An exciton in a polarizable monolayer

The Rytova–Keldysh attraction with screening length r₀ = 1 is v = ∫₀^∞ e^(−t) dt/√(r² + t²). In excitonic units the relative motion in the continuum plane has H = −½∇² + V, with V = −v. Enclose E, the fourth level with angular momentum m = 0.

Bounds are rounded outwards (lower ones down, upper ones up), and coefficients so as to lower each tangent and raise the parabola. Gaps and percentages come from the printed numbers.

Near 0, v ≈ ln(1.123/r) + r, and far out v ≈ 1/r − 1/r³. Since V ≥ −1/r, the Coulomb level with three nodes, n = 7/2, gives E ≥ −1²/(2·3.5²) = −2/49. V is convex in 1/r, so it lies above its tangent at r = 12, −0.00104 − 0.981/r. Hence E ≥ −0.00104 − 0.981²/(2·3.5²) ≥ −0.04033. V is concave in r², so it lies below the parabola −0.03059 + 0.000004245r² that touches at r = 49. Its frequency is ω = √0.00000849, so E ≤ −0.03059 + 7ω ≤ −0.01019.

Some values, each from the unrounded v:
r | r·v | V | tangent | parabola
0.7 | 0.673 | −0.962 | −1.40 | −0.0306
2 | 0.881 | −0.441 | −0.492 | −0.0306
6 | 0.977 | −0.163 | −0.165 | −0.0304
10 | 0.991 | −0.0991 | −0.0991 | −0.0302
20 | 0.998 | −0.0499 | −0.0501 | −0.0289
30 | 0.999 | −0.0333 | −0.0337 | −0.0268
60 | 1.00 | −0.0167 | −0.0174 | −0.0153
100 | 1.00 | −0.0100 | −0.0109 | 0.0119

Temple's E ≥ ⟨H⟩ − variance/(ρ − ⟨H⟩) needs a floor ρ under all but four levels of m = 0. The tangent at r = 20, with n = 9/2, gives −0.00024 − 0.9928²/(2·4.5²) ≥ −0.02458. That is used as ρ.

Lehmann's and Ritz's bounds from (1 + αr)exp(−αr), with a geometric sequence of α chosen afresh in each row. The moments (uncertified) are Ritz's, and the variance is that of the mixture with the highest Temple bound. Gaps are relative to the binding at the best upper bound.
functions | first α | ratio | ⟨r⟩ | ⟨v⟩ | variance | lower | upper | gap/binding | seconds, given the α
4 | 0.2 | 1.2 | 25.5 | 0.0502 | 8.9e-5 | −0.044 | −0.031 | 0.40 | 0.2
5 | 0.1 | 1.5 | 23.7 | 0.0578 | 6.7e-5 | −0.0417 | −0.0322 | 0.29 | 0.06
6 | 0.2 | 1.2 | 23.5 | 0.0604 | 5.2e-5 | −0.0392 | −0.0323 | 0.21 | 0.07
8 | 0.1 | 1.5 | 23.5 | 0.0603 | 3.5e-5 | −0.0367 | −0.0324 | 0.13 | 0.08
11 | 0.1 | 1.5 | 23.5 | 0.0604 | 5.6e-6 | −0.03310 | −0.03245 | 0.020 | 0.06
15 | 0.1 | 1.5 | 23.4 | 0.0604 | 1.1e-6 | −0.03258 | −0.03245 | 0.0040 | 0.07
20 | 0.2 | 1.3 | 23.2 | 0.0611 | 1.3e-7 | −0.032508 | −0.032491 | 5.2e-4 | 0.1

So −0.032508 ≤ E ≤ −0.032491. Half of the variance comes from r < 5.5 with four functions, and from r < 0.0026 with 20. Relative to the binding energy, the earlier lower bounds fall short of the best upper one by 26% (Coulomb) and 24% (tangent). With reduced mass 0.2 and mean permittivity 4.5, the units are 1.19 nm and 269 meV, and the binding is about 8.74 meV.

Varying r₀:
r₀ | tangent | parabola | lower | upper
0.35 | −0.04076 | −0.01019 | −0.03616 | −0.03581
0.7 | −0.04057 | −0.01019 | −0.03393 | −0.03373
1 | −0.04033 | −0.01019 | −0.032508 | −0.032491
1.4 | −0.03991 | −0.01018 | −0.031171 | −0.031098
2.8 | −0.038 | −0.01013 | −0.027820 | −0.027784